A pseudospin-5/2 Bose gas with collision energies 0, 7, 4: bounds for all particle numbers

N bosons share the 6 states of a pseudospin f = 5/2, such as the lowest Landau level of a sphere with 5 vortices. With n_F the number of pairs of total spin F = 1, 3, 5,
H = 7 n₃ + 4 n₅.
Bound the ground-state energy E_N for every N, and the energy per pair e = lim 2E_N/N².

Bounds are rounded outwards (lower ones down, upper ones up). Gaps and percentages come from the printed numbers.

The energy per pair is linear in the fractions x_F of pairs with each F, and any condensate bounds it from above. In one Zeeman state the x_F are squared Clebsch–Gordan coefficients, and the energies are about 4 for |5/2⟩, 5.333 for |3/2⟩ and 3.771 for |1/2⟩. The lowest has x = (9/35, 4/15, 10/21). Among all superpositions of two Zeeman states, the following have the two lowest interior minima. The state √p |5/2⟩ + √(1 − p) |−5/2⟩ has 4 p² + 4 (1 − p)² + (83/21) p(1 − p), which is 251/84 ≤ 2.989 at p = 1/2. The state √p |3/2⟩ + √(1 − p) |−1/2⟩ has (16/3) p² + (132/35) (1 − p)² + (166/35) p(1 − p), which is 53253/16030 ≤ 3.323 at p = 147/458. A search over all 6 amplitudes finds nothing below the best of these, so e ≤ 2.989, with x ≈ (0.357, 0.139, 0.504).

For k = 1, …, 5, the rank-k multipole's square, N + 2 Σ R_k(F) n_F with the 6j symbol R_k(F) = 6{5/2 5/2 F; 5/2 5/2 k}, isn't negative. So G_k = Σ R_k(F) x_F ≥ −1/(N − 1), which tends to 0. Minimizing over the x_F under such conditions bounds e from below. Start from e ≥ 0 at x₁ = 1, and each time impose the violated one that gains most.
1. G₃ = (−66 x₁ + 79 x₃ + 25 x₅)/210 is −11/35 there. Imposing G₃ ≥ 0 gives e ≥ 2.901, at x₁ = 25/91 and x₅ = 66/91. In its place, G₁ (which was −0.89) would give 2.214 and G₄ (which was −0.14) would give 1.680.
2. G₄ = (−6 x₁ + 19 x₃ + x₅)/42 is −2/91 there. Imposing G₄ ≥ 0 gives e ≥ 2.942, at x₁ = 11/35, x₃ = 1/15 and x₅ = 13/21.
All 5 now hold. As Σ x_F = 1,
7 x₃ + 4 x₅ = 103/35 + (17/2) G₃ + (19/10) G₄,
so for every N, (103/35) N(N − 1) − (52/5) N ≤ 2E_N ≤ (251/84) N(N − 1).

Unrounded, the best condensate has G₁ = 0, G₂ ≈ 0.36, G₃ = 0, G₄ ≈ 0.024, G₅ ≈ 0.27. With its energy rounded up to 2.989, the excess of 0.047 over 2.942 comes from the certificate's terms (multiplier times value in the unrounded state), led by (19/10)·0.0238 for G₄ (96%). The other 4% is rounding.

Any q of the bosons have at least the q-particle ground energy, so that energy per pair also bounds e. It can be taken for the plain H, or after subtracting the best multiples of the G_k.
q | levels | e ≥, plain | e ≥, with G_k | gap | time
2 | 3 | 0.000 | 2.942 | 3.3% | <1 ms
3 | 6 | 1.607 | 2.942 | 3.3% | 0.1 s
4 | 12 | 1.607 | 2.942 | 3.3% | 40 ms
6 | 32 | 2.246 | 2.942 | 3.3% | 50 ms
8 | 73 | 2.401 | 2.942 | 3.3% | 60 ms
12 | 252 | 2.617 | 2.954 | 2.4% | 0.1 s
Gaps are shares of 31/7 − 2.989, the gain over the mean pair energy. So 2.954 ≤ e ≤ 2.989, with the lower bound from the row q = 12, whose own certificate isn't printed. With the energy capped at that upper bound, the linear program proves that the optimal condensate has 0.298 ≤ x₁ and a spin per boson, √(8.75 G₁), of at most 1.24.

At finite N, the bounds on E_N are:
N | ≥ (same certificate) | ≥ (linear program at this N) | ≤ (diagonalization) | ≤ (condensate)
9 | 59.1 | 68.4 | 91.2 | 107.6
12 | 131.8 | 136.0 | 172.8 | 197.3
16 | 269.9 | 274.2 | 326.1 | 358.6
24 | 687.4 | 689.9 | 776.1 | 824.8
40 | 2087.4 | 2087.4 | 2249.9 | 2330.8